The saturation field of the extended Hubbard model on the simple hexagonal lattice

Spin-½ electrons move on an infinite three-dimensional lattice. The bond vectors, in the lattice basis, are of two types:
  α: (1,0,0), (0,1,0), (1,1,0), with t = 1, V = 0.5
  β (between layers): (0,0,1), with t = 0.5, V = 0.25
Each site has eight bonds.

  H = Σ_bonds [−t T_ij + V q_i q_j] + Σ_sites (U/2) q_i²,

with T_ij = Σ_σ (c†_iσ c_jσ + h.c.) and q_i = n_i − 1. Here U = 4. There is n = 1 electron per site. A field adds −ω times the total Sᶻ. What is the least ω = ω_c at which the state with all spins up is a ground state?

Bounds are rounded outwards (lower ones down, upper ones up), and Lanczos's values of Δ up; a tiny safety margin can shift even round values. Percentages come from the printed bounds.

A lower bound on ω_c. The polarized state cannot hop, and is an eigenstate of H with energy 0 per site. If one flipped spin changes H by Δ, a dilute gas of them wins for ω < −Δ. Apply S⁻_i, summed over the cells R with phase exp(ik·R) at k = (0, π, π). Lanczos's recursion from this state has the diagonal elements 0, 127/36, ≈3.8755, ≈4.0982, ≈3.9299 and squared couplings 18, 4051/162, ≈24.629, ≈25.694. Numbers marked ≈ are rounded from exact fractions, which the later steps use. Two vectors give Δ = 127/72 − √(16129/5184 + 18) ≤ −2.8308, and further ones −4.0587, −4.6755 and −5.0442.
A larger basis has every configuration, up to translation, that H reaches in a few steps from a flip within one site. With 91 of them, the lowest Δ is about 0.000 at k = (0, 0, 0), −0.257 at (0, 0, π/2), −0.498 at (0, 0, π), −4.070 at (0, π, 0), −4.555 at (0, π, π/2), −4.920 at (0, π, π), −5.509 at (2π/3, 2π/3, 2π/3) and −5.681 at (2π/3, 2π/3, π). At k = (2π/3, 2π/3, π), the best of 216 values scanned, the proved bounds are:
steps | configurations | ω_c is at least
1 | 9 | 3.5996
2 | 35 | 4.9779
3 | 91 | 5.6808
4 | 189 | 6.0792
6 | 559 | 6.4809
7 | 855 | 6.5897
The flip can also fall apart. A hole at k = (2π/3, 2π/3, π) changes H by at most −1.9999, and a distant down electron at k = (0, 0, 0) by at most −5.0000, so ω_c ≥ 6.9999, which is better.

An upper bound. Spread the terms of one cell of H − ωSᶻ − μ Σ q_i over equivalent places in a cluster operator h, or in several (I, II, …). The whole is then a positive sum of symmetric copies of these, so if all spins up is lowest in each, it is an exact ground state. The table has the least ω for which this was proved, with each type of term's total shared equally and with the shares optimized. In equal sharing, each of several clusters counts once for every symmetric copy that it has per cell. Sites are named by position, so 100 is the site at (1,0,0).
row | sites | bonds | equal weights | optimized | excess over 6.9999 | seconds
(a) | 000 010; 000 001 | 1α; 1β | 16.001 | 13.753 | 96% | <0.1
(b) | 000 001 010 | 1α 1β | 18.427 | 12.663 | 81% | <0.1
(c) | 000 001 010 110 | 3α 1β | 11.282 | 8.999 | 29% | <0.1
(d) | 000 001 010 100 110 | 5α 1β | 10.932 | 8.643 | 23% | 0.2
(e) | 000 001 010 011 110 111 | 6α 3β | 8.612 | 8.612 | 23% | 0.5
(f) | 001 010 011 021 111 121 | 7α 1β | 10.751 | 8.396 | 20% | 0.9
(g) | 000 001 010 011 100 110 111 | 8α 3β | 9.397 | 8.316 | 19% | 3
(h) | 001 011 101 110 111 121 211 | 9α 1β | 11.272 | 8.217 | 17% | 2

Row (a), with sites numbered from 1 as listed, has bonds α 12 in I and β 12 in II. At ω = 13.76 and μ = 0, take
  h on I = −3 T_12 + 1.714(q_1² + q_2²)/2 + 1.5 q_1 q_2 − 11.793(Sᶻ_1 + Sᶻ_2)/2.
  h on II = −0.5 T_12 + 0.286(q_1² + q_2²)/2 + 0.25 q_1 q_2 − 1.967(Sᶻ_1 + Sᶻ_2)/2.
All spins up has −5.8965 and −0.9835. With Sᶻ lower by ½, 1, 3/2, … the lowest levels exceed that by about 0.81, 0.003, 6.70, 11.79 on I; 0.13, 0.001, 1.12, 1.97 on II. So ω_c ≤ 13.76. The table's 13.753 has a separate certificate, not shown, with less rounded coefficients.

Row (b) has bonds α 13, β 12. At ω = 12.67 and μ = 0, take
  h = −3 T_13 − 0.5 T_12 + 1.489 q_1² − 0.216 q_2² + 0.727 q_3² + 1.5 q_1 q_3 + 0.25 q_1 q_2 − 6.334 Sᶻ_1 − 0.67 Sᶻ_2 − 5.666 Sᶻ_3.
All spins up has −6.335. The levels exceed that by about 0.001, 0.003, 0.34, 0.96, 7.74, 12.67. So ω_c ≤ 12.67. The table's 12.663 has a separate certificate.

Row (e) has bonds α 13 15 24 26 35 46, β 12 34 56. At ω = 8.62 and μ = −0.697, take
  h = −3(T_13 + T_15 + T_24 + T_26 + T_35 + T_46)/6 − 0.5(T_12 + T_34 + T_56)/3 + 2(q_1² + q_2² + q_3² + q_4² + q_5² + q_6²)/6 + 1.5(q_1 q_3 + q_1 q_5 + q_2 q_4 + q_2 q_6 + q_3 q_5 + q_4 q_6)/6 + 0.25(q_1 q_2 + q_3 q_4 + q_5 q_6)/3 + 0.697(q_1 + q_2 + q_3 + q_4 + q_5 + q_6)/6 − 8.62(Sᶻ_1 + Sᶻ_2 + Sᶻ_3 + Sᶻ_4 + Sᶻ_5 + Sᶻ_6)/6.
All spins up has −4.31. The levels exceed that by about 0.001, 0.001, 0.16, 0.15, 0.53, 1.02, 1.96, 3.02, 4.47, 5.75, 7.18, 8.62. So ω_c ≤ 8.62. The table's 8.612 has a separate certificate.

Row (f) has bonds α 13 15 34 35 36 46 56, β 23. At ω = 8.4 and μ = −0.938, take
  h = −0.616(T_13 + T_34)/2 − 0.615(T_15 + T_46)/2 − 1.385(T_35 + T_36)/2 − 0.384 T_56 − 0.5 T_23 + 0.222(q_1² + q_4²)/2 + 0.108 q_2² + 1.137 q_3² + 0.533(q_5² + q_6²)/2 + 1.063(q_1 q_3 + q_3 q_4)/2 − 0.205(q_1 q_5 + q_4 q_6)/2 + 0.744(q_3 q_5 + q_3 q_6)/2 − 0.102 q_5 q_6 + 0.25 q_2 q_3 + 0.12(q_1 + q_4)/2 − 0.094 q_2 + 0.407 q_3 + 0.505(q_5 + q_6)/2 − 1.42(Sᶻ_1 + Sᶻ_4)/2 − 0.738 Sᶻ_2 − 3.046 Sᶻ_3 − 3.196(Sᶻ_5 + Sᶻ_6)/2.
All spins up has −4.2. The levels exceed that by about 0.004, 0.0003, 0.08, 0.34, 0.61, 0.91, 1.48, 2.09, 2.75, 4.04, 6.68, 8.40. So ω_c ≤ 8.4. The table's 8.396 has a separate certificate.

Row (h) is best, and equal weights reach only 8.612. Result: 6.9999 ≤ ω_c ≤ 8.217. So no larger complex can lie more than 1.2171 per flip below the best of the trial states. The upper bound comes from row (h), by a separate certificate that is not shown.